SU(2) electrons at fillings 1/3, 9/10 and 3/2 of bilayer graphene's N = 2 Landau level, near a weaker dielectric

Electrons with two degenerate flavours on the infinite plane are confined to bilayer graphene's N = 2 Landau level, with ν particles per flux quantum. Lengths are in magnetic lengths ℓ, and energies in e²/ℓ. A half-space with 0.25 times the host's permittivity begins at distance 0.5, which gives each unit charge an image 0.6. The pair potential is v(r) = 1/r + 0.6/√(r² + 1), with transform v̂(k) = 2π(1 + 0.6 exp(−k))/k. The level's form factor is F = 1 − (1/2)x + (1/16)x², with x = k². We bound ε, the least interaction energy per particle less the uniform mean field, over all flavour states, in this projected model.

Bounds are rounded outwards: lower ones and their terms down, and upper ones (the trial states' energies) up. Gaps and percentages come from the printed numbers.

The guiding centres Rⱼ have a structure factor s = ⟨|Σⱼ exp(ik·Rⱼ)|²⟩/N ≥ 0, averaged over angles and without the mean density's peak. Write x = k² and [f] = ∫s f exp(−x/2) dx. A particle has on average aₘ = 2ν − 2(−1)ᵐ + [Lₘ] ≥ 0 partners of relative angular momentum m, with Laguerre's Lₘ(x). Swapping a pair's flavours gives −(−1)ᵐ, so the SU(2) generators' structure factor, also nonnegative, has moments [Lₘ]′ = 3 − (3/2)aₘ for even m and −3 + (1/2)aₘ for odd m. Pairs of holes can't be negative in number either, so aₘ ≥ 12 − 12/ν for odd m and 4 − 4/ν for even m. With U = (1 − (1/2)x + (1/16)x²)² v̂/(4π), ε = ε₀ + [U]/2, where ε₀ = −½∫U exp(−x/2) dx = −0.516594, rounded down. Since s ≥ 0, any W ≤ U has [W] ≤ [U], and any Y ≥ 0 has [Y] ≥ 0. A certificate is a W whose moment the constraints bound from below. Interval arithmetic proves each inequality for all x > 0.

ν = 1/3.
W = 0.1028L₀ + 0.053L₁ + 0.0327L₂ + 0.0116L₄ + 0.0009L₅ = 0.201 − 0.1693x + 0.1113x²/2 − 0.0554x³/6 + 0.0161x⁴/24 − 0.0009x⁵/120 ≤ U

x | 0.5 | 1 | 2.4 | 2.6 | 4 | 7.8 | 9.4 | 15
U | 0.5371 | 0.1931 | 0.0093 | 0.0052 | 0 | 0.1512 | 0.5568 | 7.476
W | 0.1292 | 0.0788 | 0.0092 | 0.0045 | −0.0127 | 0.1511 | 0.5449 | 7.286

So [W] = 0.1864 − 0.402ν + 0.1028a₀ + 0.053a₁ + 0.0327a₂ + 0.0116a₄ + 0.0009a₅, and ε ≥ −0.5166 + 0.0262 = −0.4904.

ν = 9/10. No short certificate was found that gains much.

ν = 3/2.
W = −0.000015L₀ + 0.00126L₁ + 0.00458L₂ + 0.00453L₄ + 0.00231L₆ + 0.00114L₇ = 0.013805 − 0.05038x + 0.09035x²/2 − 0.10422x³/6 + 0.07908x⁴/24 − 0.0378x⁵/120 + 0.01029x⁶/720 − 0.00114x⁷/5040 ≤ U
Y = 0.00001L₀ ≥ 0

x | 0.5 | 1 | 2.2 | 3.3 | 5.3 | 6.2 | 10 | 15
U | 0.5371 | 0.1931 | 0.0157 | 0.0003 | 0.0026 | 0.0193 | 0.8208 | 7.476
W | −0.0021 | −0.0058 | −0.0008 | 0.0003 | 0.0026 | 0.0133 | 0.1373 | 2.549
Y | 0.00001 | 0.00001 | 0.00001 | 0.00001 | 0.00001 | 0.00001 | 0.00001 | 0.00001

So [W] − [Y]′ ≥ 0.00139 + 0.00126(a₁ − 4) + 0.00458(a₂ − 4/3) + 0.00453(a₄ − 4/3) + 0.00231(a₆ − 4/3) + 0.00114(a₇ − 4), and ε ≥ −0.51660 + 0.00069 = −0.51591.

Upper bounds come from Hartree–Fock states with full flavours and one partly filled. Uniform occupation f of a flavour gives its particles fε₀.

State | ν = 1/3 | ν = 9/10 | ν = 3/2
uniform occupation | −0.172 | −0.4649 | −0.4304
stripes | −0.406 (period 4.7) | −0.4904 (period 6.9) | −0.4911 (period 4.4)
triangular Wigner crystal | −0.442 | −0.4967 (of holes) | −0.4955
triangular crystal of 2-particle bubbles | −0.408 | −0.4770 (of holes) | −0.4939
triangular crystal of 3-particle bubbles | −0.354 | – | −0.4890
triangular crystal of 4-particle bubbles | −0.295 | – | −0.4820

Optimized lower bounds follow, first from the pair constraints up to a given m, and last with one group of them left out.

Constraints | ν = 1/3 | ν = 9/10 | ν = 3/2 | Time
s ≥ 0 alone | −0.517 | −0.5166 | −0.5166 | –
m ≤ 1 | −0.516 | −0.5166 | −0.5166 | 0.06 s
m ≤ 3 | −0.503 | −0.5166 | −0.5166 | 0.09 s
m ≤ 5 | −0.491 | −0.5166 | −0.5166 | 0.09 s
m ≤ 7 | −0.491 | −0.5166 | −0.5159 | 0.1 s
m ≤ 11 | −0.490 | −0.5165 | −0.5159 | 0.2 s
m ≤ 15 | −0.490 | −0.5165 | −0.5159 | 0.2 s
m ≤ 19 | −0.489 | −0.5165 | −0.5159 | 0.2 s
m ≤ 19 without aₘ ≥ 0 | −0.517 | −0.5166 | −0.5159 | –
m ≤ 19 without the flavour channel | −0.490 | −0.5165 | −0.5159 | –
m ≤ 19 without hole pairs | – | – | −0.5166 | –

With gaps relative to the best trial energy:
At ν = 1/3, −0.489 ≤ ε ≤ −0.442 (11%); at maximal polarization, the pair constraints of the one partly filled flavour give ε ≥ −0.488.
At ν = 9/10, −0.5165 ≤ ε ≤ −0.4967 (4.0%); at maximal polarization, the pair constraints of the one partly filled flavour give ε ≥ −0.4977.
At ν = 3/2, −0.5159 ≤ ε ≤ −0.4955 (4.1%); at maximal polarization, the pair constraints of the one partly filled flavour give no better bound.

The first amplitudes at the relaxations' optima are uncertified, and 0 means under 0.0005. They're left out for ν = 9/10.

m | 0 | 1 | 2 | 3 | 4 | 5 | 6 | 7
pseudopotential Vₘ | 0.871 | 0.689 | 0.574 | 0.467 | 0.422 | 0.368 | 0.333 | 0.307
ν = 1/3: aₘ with pair constraints | 0 | 0 | 0 | 1.14 | 0 | 0.57 | 4.10 | 1.00
in the best trial state | 0 | 0.28 | 0 | 1.40 | 0 | 2.08 | 0 | 1.52
ν = 3/2: aₘ with pair constraints | 1.36 | 4.00 | 1.33 | 5.58 | 1.33 | 4.50 | 1.33 | 4.00